A characteristic polynomial for hard-core bosons on a triangle with a tail

The bonds ⟨ij⟩ are 1–2, 1–3, 2–3, 3–4. N bosons, at most one to a site, have H = Σ [V nᵢnⱼ − t(bᵢ†bⱼ + bⱼ†bᵢ)]. Enclose the lowest eigenvalue E₀ for
  (a) N = 2; t = 3; V = 4
  (b) N = 2; t = 1; V = 6 on 3–4 and 3 elsewhere
  (c) N = 2; t = 3; V = 6 on 1–2, 3–4 and 2 elsewhere
  (d) N = 2; t = 3; V = 2

Bounds are rounded outwards (lower ones down, upper ones up). Percentages come from the rounded numbers as printed.

(a) No off-diagonal element is positive, so by Perron–Frobenius some ground state is nonnegative and has every symmetry. Up to the site permutation (1 2), the amplitudes (with their weights) are ψ₁ on 1100 (1), ψ₂ on 1010 (2), ψ₃ on 1001 (2), ψ₄ on 0011 (1). The weight w counts the configurations that share an amplitude. H is symmetric for the squared norm Σ wψ², and ⟨H⟩ = Σ wψ(Hψ)/Σ wψ². On the amplitudes, H acts as
  (Hψ)₁ = 4ψ₁ − 6ψ₂
  (Hψ)₂ = −3ψ₁ + ψ₂ − 3ψ₃
  (Hψ)₃ = −3ψ₂ − 3ψ₃ − 3ψ₄
  (Hψ)₄ = −6ψ₃ + 4ψ₄
The sums of the principal minors, size by size, are 4 + 1 − 3 + 4 = 6; −14 − 12 + 16 − 12 + 4 − 30 = −48; 6 − 56 − 120 − 66 = −236; 276. So q(x) = det(x − H) = x⁴ − 6x³ − 48x² + 236x + 276.

Expand about a whole number just below the spectrum: q(−7 + u) = u⁴ − 34u³ + 372u² − 1346u + 731. The roots u are real because H is Hermitian, and positive because the signs alternate. With cₖ the coefficient of uᵏ, Σ 1/u = −c₁/c₀ and Σ 1/u² = (c₁² − 2c₀c₂)/c₀², and each sum exceeds the term of the lowest root. Σ 1/u = 1346/731 gives E₀ ≥ −6.4570 (Newton's step), and Σ 1/u² = (1346² − 2·731·372)/731² gives E₀ ≥ −7 + 731/√1267852 ≥ −6.3508. The quotient of the sums is a weighted mean of the roots, so E₀ ≤ −7 + 1346·731/1267852 ≤ −6.2239. The trial state ψ = (3, 5, 9, 5) has Hψ = (−18, −31, −57, −34) and ⟨H⟩ = (−54 − 310 − 1026 − 170)/(9 + 50 + 162 + 25) = −260/41 ≤ −6.3414.

Hence −6.3508 ≤ E₀ ≤ −6.3414, a gap of 0.15% of the trial energy's depth below the best unsymmetrized configuration (at 0). Numerically (uncertified) E₀ ≈ −6.34545, so the lower bound has 57% of the slack.

(b) Now
  (Hψ)₁ = 3ψ₁ − 2ψ₂
  (Hψ)₂ = −ψ₁ + 2ψ₂ − ψ₃
  (Hψ)₃ = −ψ₂ − ψ₃ − ψ₄
  (Hψ)₄ = −2ψ₃ + 6ψ₄
The minors add to 3 + 2 − 1 + 6 = 10; 4 − 3 + 18 − 3 + 12 − 8 = 20; −7 + 24 − 24 − 22 = −29; −50. So q(x) = x⁴ − 10x³ + 20x² + 29x − 50.

Now q(−2 + u) = u⁴ − 18u³ + 104u² − 203u + 68. Σ 1/u = 203/68 gives E₀ ≥ −1.6651, and Σ 1/u² = (203² − 2·68·104)/68² gives E₀ ≥ −2 + 68/√27065 ≥ −1.5867. Their quotient gives E₀ ≤ −2 + 203·68/27065 ≤ −1.4899. The trial state ψ = (2, 4, 12, 3) has Hψ = (−2, −6, −19, −6) and ⟨H⟩ = (−4 − 48 − 456 − 18)/(4 + 32 + 288 + 9) = −526/333 ≤ −1.5795.

Hence −1.5867 ≤ E₀ ≤ −1.5795, a gap of 0.46% of the trial energy's depth below the best unsymmetrized configuration (at 0). Numerically E₀ ≈ −1.58173, so the lower bound has 69% of the slack.

(c) Now
  (Hψ)₁ = 6ψ₁ − 6ψ₂
  (Hψ)₂ = −3ψ₁ − ψ₂ − 3ψ₃
  (Hψ)₃ = −3ψ₂ − 3ψ₃ − 3ψ₄
  (Hψ)₄ = −6ψ₃ + 6ψ₄
The minors add to 6 − 1 − 3 + 6 = 8; −24 − 18 + 36 − 6 − 6 − 36 = −54; 18 − 144 − 216 − 18 = −360; 540. So q(x) = x⁴ − 8x³ − 54x² + 360x + 540.

Now q(−7 + u) = u⁴ − 36u³ + 408u² − 1432u + 519. Σ 1/u = 1432/519 gives E₀ ≥ −6.6376, and Σ 1/u² = (1432² − 2·519·408)/519² gives E₀ ≥ −7 + 519/√1627120 ≥ −6.5932. Their quotient gives E₀ ≤ −7 + 1432·519/1627120 ≤ −6.5432. The trial state ψ = (3, 6, 8, 4) has Hψ = (−18, −39, −54, −24) and ⟨H⟩ = (−54 − 468 − 864 − 96)/(9 + 72 + 128 + 16) = −494/75 ≤ −6.5866.

Hence −6.5932 ≤ E₀ ≤ −6.5866, a gap of 0.10% of the trial energy's depth below the best unsymmetrized configuration (at 0). Numerically E₀ ≈ −6.59178, so the upper bound has 78% of the slack.

(d) Now
  (Hψ)₁ = 2ψ₁ − 6ψ₂
  (Hψ)₂ = −3ψ₁ − ψ₂ − 3ψ₃
  (Hψ)₃ = −3ψ₂ − 3ψ₃ − 3ψ₄
  (Hψ)₄ = −6ψ₃ + 2ψ₄
The minors add to 2 − 1 − 3 + 2 = 0; −20 − 6 + 4 − 6 − 2 − 24 = −54; 42 − 40 − 48 + 6 = −40; 444. So q(x) = x⁴ − 54x² + 40x + 444.

Now q(−8 + u) = u⁴ − 32u³ + 330u² − 1144u + 764. Σ 1/u = 286/191 gives E₀ ≥ −7.3322, and Σ 1/u² = (1144² − 2·764·330)/764² gives E₀ ≥ −8 + 764/√804496 ≥ −7.1483. Their quotient gives E₀ ≤ −8 + 1144·764/804496 ≤ −6.9135. The trial state ψ = (4, 6, 8, 5) has Hψ = (−28, −42, −57, −38) and ⟨H⟩ = (−112 − 504 − 912 − 190)/(16 + 72 + 128 + 25) = −1718/241 ≤ −7.1286.

Hence −7.1483 ≤ E₀ ≤ −7.1286, a gap of 0.28% of the trial energy's depth below the best unsymmetrized configuration (at 0). Numerically E₀ ≈ −7.1331, so the lower bound has 77% of the slack.